Bound states of a waveguide link with two leads

· · · ↑ · ·
· · A B · ·
· C D · · ·
· · E F · ·
G H I J K L
M · N · · ↓

The lettered columns are 3, 3, 3, 3, 2 and 3 wide, and the rows, from the top, 2, 2, 2, 2 and 2 high. Each arrow continues its row or column to infinity. With hard walls, bound the eigenvalues λₙ of −∇² below the continuum.

Bounds are rounded outwards (lower ones down, upper ones up). Gaps and binding energies come from the printed numbers.

The leads are 3 wide, so the continuum's edge is π²/9 = 1.096623. Hersch's method gives each shared border its own number p, and adds p∫ψ² over that border to the energy on one side and −p∫ψ² on the other, which changes nothing in total. Each piece then separates into intervals with these Robin coefficients at their ends (∞ at walls), and λ₁ is at least the lowest piece's level. The table gives each interval's two coefficients and its ground state, with rounded constants and coordinates measured within the piece, and adds up the exact levels, each rounded down.

piece | x ends: ground state | y ends: ground state | level ≥
A | (∞, 0.77): sin(0.783x) | (−0.51, ∞): sinh(0.123(2−y)) | 0.612 − 0.016 = 0.596
B | (−0.77, ∞): sinh(0.753(3−x)) | (∞, 0.71): sin(1.08y) | −0.568 + 1.159 = 0.591
C | (∞, −1.37): sinh(1.37x) | (∞, ∞): sin(πy/2) | −1.875 + 2.467 = 0.592
D | (1.37, ∞): sin(0.860(3−x)) | (−0.41, 0.51): sinh(0.387(2−y) + 0.99) | 0.740 − 0.150 = 0.590
E | (∞, 0.35): sin(0.682x) | (−0.05, 0.41): cos(0.357y + 0.14) | 0.464 + 0.127 = 0.591
F | (−0.35, ∞): sinh(0.130(3−x)) | (0, ∞): cos(πy/4) | −0.017 + 0.616 = 0.599
G | (∞, −0.79): sinh(0.775x) | (0.79, ∞): sin(1.10(2−y)) | −0.601 + 1.204 = 0.603
H | (0.79, −1.36): cosh(1.36x + 0.66) | (∞, ∞): sin(πy/2) | −1.851 + 2.467 = 0.616
I | (1.36, 0.29): sin(0.555x + 0.39) | (0.79, 0.05): cos(0.535y − 0.98) | 0.307 + 0.285 = 0.592
J | (−0.29, 1.36): sinh(0.135(3−x) + 0.10) | (∞, 0): sin(πy/4) | −0.019 + 0.616 = 0.597
K | (−1.36, 0.77): cosh(1.36(2−x) + 0.64) | (∞, ∞): sin(πy/2) | −1.859 + 2.467 = 0.608
L | (−0.77, ∞): sinh(0.753(3−x)) | (0.71, ∞): sin(1.08(2−y)) | −0.568 + 1.159 = 0.591
M | (∞, ∞): sin(πx/3) | (∞, −0.79): sinh(0.699y) | 1.096 − 0.489 = 0.607
N | (∞, ∞): sin(πx/3) | (∞, −0.79): sinh(0.699y) | 1.096 − 0.489 = 0.607

The leads at B and L, with p = −0.71, have π²/9 − 0.71² ≥ 0.592. So λ₁ ≥ 0.590.

Cutting off a lead 1.5 widths down with a Robin wall of coefficient κ leaves a tail that costs at least its threshold minus κ². So λₙ is at least the smaller of that and the cut region's n-th level, which finite elements bound by Lehmann–Goerisch. The same functions, with tails that decay at the rate κ, give upper bounds. Binding is the edge minus the upper bound.

n | κ | lower | upper | binding/edge | gap/binding
1 | 0.6519 | 0.671502 | 0.671512 | 38.8% | 0.0024%

Neumann cuts at the arrows' tails leave level 2 at or above 1.137, so exactly one level lies below the edge. The maps give the trial probabilities in percent (uncertified).

n = 1, with under 1% in the leads:
 ·  ·  1 <1  ·  ·
 · <1  5  ·  ·  ·
 ·  · 30 13  ·  ·
<1  1 33 14 <1 <1
<1  ·  3  ·  ·  ·